Low levels of a power-law potential in six dimensions, bounded by tangent power laws

In the continuum in six dimensions, H = −∇² + V(r) (ħ = 1, mass ½), with V(r) = r^(5/3). A level (n,ℓ) has n radial nodes and angular momentum ℓ. Bound (0,0), (0,1), (1,0), (0,2), (1,1), (0,3), (1,2), (0,4) and (3,0), with errors relative to each level's kinetic energy.

Bounds are rounded outwards (lower ones down, upper ones up). Errors and gaps come from the printed numbers.

Here V′ = 5r^(2/3)/3 is positive, and V″ = 10/(9r^(1/3)). If V is a convex function of h(r), each tangent c + a h lies below V and bounds every level from below, by min–max. Concavity gives upper bounds. Any contact radius t is valid. The tables round the best t, and give the tangent's a and c, the level in the potential a h, and the bound that results. Errors are measured from the middle of the node count's intervals, in the last table.

For h = −1/r, rV″ + 2V′ = 40r^(2/3)/9 is positive, so V is convex in h. Then a = 5t^(8/3)/3 and c = 8t^(5/3)/3. The Coulomb levels give E ≥ c − 0.25a²/N², with N = n + ℓ + 2.5. This is best where t³V′ = 5t^(11/3)/3 equals 2N².
level | N | t | a | c | level of a h | lower | error
(0,0) | 2.5 | 1.73 | 7.189 | 6.648 | −2.067 | 4.58 | 31%
(0,1) | 3.5 | 2.1 | 12.053 | 9.183 | −2.965 | 6.21 | 24%
(1,0) | 3.5 | 2.1 | 12.053 | 9.183 | −2.965 | 6.21 | 58%
(0,2) | 4.5 | 2.4 | 17.209 | 11.472 | −3.656 | 7.81 | 19%
(1,1) | 4.5 | 2.4 | 17.209 | 11.472 | −3.656 | 7.81 | 48%
(0,3) | 5.5 | 2.7 | 23.56 | 13.961 | −4.587 | 9.37 | 16%
(1,2) | 5.5 | 2.7 | 23.56 | 13.961 | −4.587 | 9.37 | 41%
(0,4) | 6.5 | 2.9 | 28.504 | 15.726 | −4.808 | 10.91 | 13%
(3,0) | 5.5 | 2.7 | 23.56 | 13.961 | −4.587 | 9.37 | 76%

For h = r², rV″ − V′ = −5r^(2/3)/9 is negative, so V is concave in h. Then a = 5/(6t^(1/3)) and c = t^(5/3)/6. The oscillator gives E ≤ c + M√a, with M = 4n + 2ℓ + 6. This is best where t³V′ = 5t^(11/3)/3 equals 0.5M².
level | M | t | a | c | level of a h | upper | error
(0,0) | 6 | 1.91 | 0.671647 | 0.4900 | 4.9172 | 5.408 | 2.8%
(0,1) | 8 | 2.2 | 0.640734 | 0.6202 | 6.4037 | 7.024 | 2.1%
(1,0) | 10 | 2.5 | 0.6140 | 0.768 | 7.836 | 8.61 | 4.6%
(0,2) | 10 | 2.5 | 0.614005 | 0.7675 | 7.8358 | 8.604 | 1.7%
(1,1) | 12 | 2.8 | 0.5912 | 0.927 | 9.227 | 10.16 | 3.9%
(0,3) | 12 | 2.8 | 0.59124 | 0.9271 | 9.2271 | 10.155 | 1.4%
(1,2) | 14 | 3 | 0.57780 | 1.040 | 10.642 | 11.69 | 3.5%
(0,4) | 14 | 3 | 0.577801 | 1.0400 | 10.6419 | 11.682 | 1.2%
(3,0) | 18 | 3.5 | 0.548861 | 1.34471 | 13.33533 | 14.69 | 5.3%

For h = r^(3/2), rV″ − V′/2 = 5r^(2/3)/18 is positive, so V is convex in h. Then a = 10t^(1/6)/9 and c = −t^(5/3)/9. By scaling, E ≥ c + ε a^(4/7), where ε is a node-count bound for −∇² + r^(3/2).
level | ε | t | a | c | level of a h | lower | error
(0,0) | 4.9867 | 1.89 | 1.2355 | −0.3210 | 5.6272 | 5.306 | 1.4%
(0,1) | 6.4089 | 2.2 | 1.26715 | −0.4135 | 7.3374 | 6.923 | 1.1%
(1,0) | 7.6426 | 2.5 | 1.29444 | −0.5117 | 8.8570 | 8.345 | 2.4%
(0,2) | 7.7802 | 2.5 | 1.29444 | −0.5117 | 9.0165 | 8.504 | 0.89%
(1,1) | 8.9708 | 2.7 | 1.311147 | −0.5817 | 10.4727 | 9.891 | 2.0%
(0,3) | 9.1124 | 2.8 | 1.3191186 | −0.61805 | 10.67496 | 10.056 | 0.75%
(1,2) | 10.269 | 3 | 1.33437 | −0.6934 | 12.1092 | 11.415 | 1.8%
(0,4) | 10.412 | 3 | 1.33437 | −0.6934 | 12.2778 | 11.584 | 0.65%
(3,0) | 12.582 | 3.4 | 1.3625 | −0.854 | 15.015 | 14.16 | 2.8%

A validated node count gives the true levels. They are shown with the gap between the best bounds above and the uncertified kinetic energy and mean radius:
level | E between | envelope gap | ⟨T⟩ | ⟨r⟩
(0,0) | 5.3408 and 5.3409 | 4.2% | 2.43 | 1.84
(0,1) | 6.9581 and 6.9582 | 3.2% | 3.16 | 2.18
(1,0) | 8.4352 and 8.4353 | 6.9% | 3.83 | 2.37
(0,2) | 8.5385 and 8.5386 | 2.6% | 3.88 | 2.47
(1,1) | 9.9825 and 9.9826 | 5.9% | 4.54 | 2.65
(0,3) | 10.0902 and 10.0903 | 2.2% | 4.59 | 2.74
(1,2) | 11.5082 and 11.5083 | 5.3% | 5.23 | 2.90
(0,4) | 11.6183 and 11.6184 | 1.9% | 5.28 | 2.99
(3,0) | 14.343 and 14.344 | 8.1% | 6.52 | 3.22

Of the eight steps between these levels in order of energy, the envelopes prove (0,0) < (0,1), (0,1) < (1,0), (0,2) < (1,1), (0,3) < (1,2) and (0,4) < (3,0).